Temple's bound for LiH₄⁶⁺ as a piece of the face-centred cubic lattice

Nuclei 1–5, of charges 1, 3, 1, 1, 1, are fixed at (0,0,2), (0,1,1), (1,1,0), (1,1,2) and (2,2,2), in units of 1/√2. An electron in ℝ³, at distances r₁, …, r₅ from them, has H = −½Δ − 1/r₁ − 3/r₂ − 1/r₃ − 1/r₄ − 1/r₅ in atomic units. We enclose its ground energy E from a trial function's mean ⟨H⟩ and variance σ².

Bounds are rounded outwards (lower ones down, upper ones up), and gaps come from the printed numbers. Each basis's ⟨H⟩ and Eckart's numerator are rounded up, and ρ and Eckart's denominator down.

The point group is C₁, and no two sites are equivalent. The distances, which the sums use unrounded, are
site | to 1 | to 2 | to 3 | to 4 | to 5 | others' charge/distance, summed | ⟨H⟩ in its 1s orbital
1 | 0 | 1 | 1.73 | 1 | 2 | 5.08 | −4.42
2 | 1 | 0 | 1 | 1 | 1.73 | 3.58 | −8.05
3 | 1.73 | 1 | 0 | 1.41 | 1.73 | 4.86 | −4.35
4 | 1 | 1 | 1.41 | 0 | 1 | 5.71 | −4.75
5 | 2 | 1.73 | 1.73 | 1 | 0 | 3.81 | −3.81

If ρ is at most the next level, then ⟨(H−E)(H−ρ)⟩ ≥ 0, so E ≥ ⟨H⟩ − σ²/(ρ − ⟨H⟩) once ⟨H⟩ < ρ. Birman–Schwinger with N Sturmian shells on each of the 5 sites and a bounded tail certifies these floors under the first three levels:
N | lowest | second | third | time
2 | −9.62 | −5.68 | −5.17 | 60 ms
4 | −8.43 | −4.99 | −4.51 | 90 ms
6 | −8.25 | −4.90 | −4.46 | 0.3 s
8 | −8.20 | −4.88 | −4.45 | 1.7 s
9 | −8.184 | −4.868 | −4.445 | 3.5 s
So take ρ = −4.87.

As a first trial function u, add up
3e^(−r₂²) + 10e^(−8r₂²);
e^(−r₄²).
With T = −½Δ and V = T − H, normalized u has ⟨T⟩ = 3.55, ⟨V⟩ = 11.28, ‖Tu‖² = 46.8, 2⟨Tu,Vu⟩ = 145.7 and ⟨V²⟩ = 182.5. So ⟨H⟩ is in [−7.74, −7.73] and σ² = ‖Hu‖² − ⟨H⟩² ≈ 46.8 − 145.7 + 182.5 − 59.9, from unrounded integrals, is at most 23.7, which gives E ≥ −7.74 − 23.7/2.86 ≥ −16.1.

Now give each site Gaussians with exponents 0.2×2.5ʲ, j = 0–31 for s, 1–10 for p, 1–6 for d and 2–4 for f; the interval integrals take 23 s. Temple uses the Ritz vector, and Lehmann's bound is Temple's maximized over the basis, which grows in j or in angular momentum, whichever gives the smaller σ². The split is the percentage of σ² within 0.04 of a site, from 0.04 to 0.4, and beyond 0.4 (uncertified).
basis | size | ⟨H⟩ | σ² ≤ | split | Temple | Lehmann | its gap/(−E)
s, j≤3 | 20 | −7.694 | 20.2 | 38/53/9 | −14.85 | −10.50 | 34%
s, j≤6 | 35 | −8.098 | 15.3 | 85/13/2 | −12.84 | −9.69 | 20%
s, j≤10 | 55 | −8.111 | 3.34 | 90/4/6 | −9.15 | −8.83 | 8.8%
s, j≤15 | 80 | −8.111 | 0.624 | 50/17/33 | −8.31 | −8.29 | 2.2%
sp, j≤15 | 230 | −8.1467 | 0.321 | 96/1/3 | −8.245 | −8.214 | 0.83%
sp, j≤20 | 255 | −8.1467 | 0.0453 | 72/9/19 | −8.161 | −8.160 | 0.16%
sp, j≤25 | 280 | −8.14671 | 0.0167 | 24/23/53 | −8.1519 | −8.1510 | 0.053%
spd, j≤25 | 430 | −8.14723 | 0.00440 | 73/9/18 | −8.1486 | −8.1485 | 0.016%
spd, j≤31 | 460 | −8.147233 | 0.00141 | 16/28/56 | −8.14767 | −8.14761 | 0.0046%
spdf, j≤31 | 565 | −8.147254 | 0.000513 | 43/21/36 | −8.14742 | −8.14739 | 0.0017%
In the last row Temple's bound is 0.000513/3.28 ≈ 0.00016 under ⟨H⟩, and beats the Sturmian floor −8.184.

Raising the top exponent from 186265 to 1.8×10⁷ divides σ² by 7.1 and lifts Temple's bound by 0.084, while the unrounded ⟨H⟩ moves by 6×10⁻⁸. A missing cusp costs variance in proportion to (charge × ψ)² at the site. The best ψ has |ψ| = 0.26 at {1}, |ψ| = 2.9 at {2}, |ψ| = 0.23 at {3}, |ψ| = 0.32 at {4} and |ψ| = 0.038 at {5}, which, counting every site, predicts shares of <1%, 100%, <1%, <1% and <1%; within 0.04 of the sites, the row sp, j≤15 has <1%, 100%, <1%, <1% and <1%. In the row s, j≤6, Lehmann's vector cuts Temple's error, measured from −8.147254, 3.0-fold although only 41% of it is the wanted state; 52% is the last row's second Ritz state, at −4.85.

Leaving out some of the 565 functions moves the two unrounded bounds as follows:
left out | ⟨H⟩ rises by | Lehmann falls by
j>10 | 5.9×10⁻⁵ | 0.18
exponents up to 0.5 | 7.1×10⁻⁵ | 0.00015
p | 0.0033 | 0.0081
d | 0.00034 | 0.0020
f | 2.1×10⁻⁵ | 0.00022
those on {1} | 0.0013 | 0.0052
those on {2} | 0.61 | 0.44
those on {3} | 0.0012 | 0.010
those on {4} | 0.0019 | 0.0027
those on {5} | 3.0×10⁻⁵ | 0.00011

With ρ = −5.68 from N = 2, Temple's last gap would be 0.00021 in place of 0.00016. Lehmann's method with two levels under ρ = −4.45 gives E ≥ −8.14738. Its floor for the second level, with the second Ritz value, puts that level in [−4.85235, −4.85188], which is [3.29490, 3.29550] above E. By Eckart's inequality, at most (⟨H⟩ − E)/(ρ − E) ≤ 0.00013/3.27 ≤ 4.0×10⁻⁵ of the last Ritz vector's squared norm lies outside the true state. Altogether −8.14738 ≤ E ≤ −8.147254.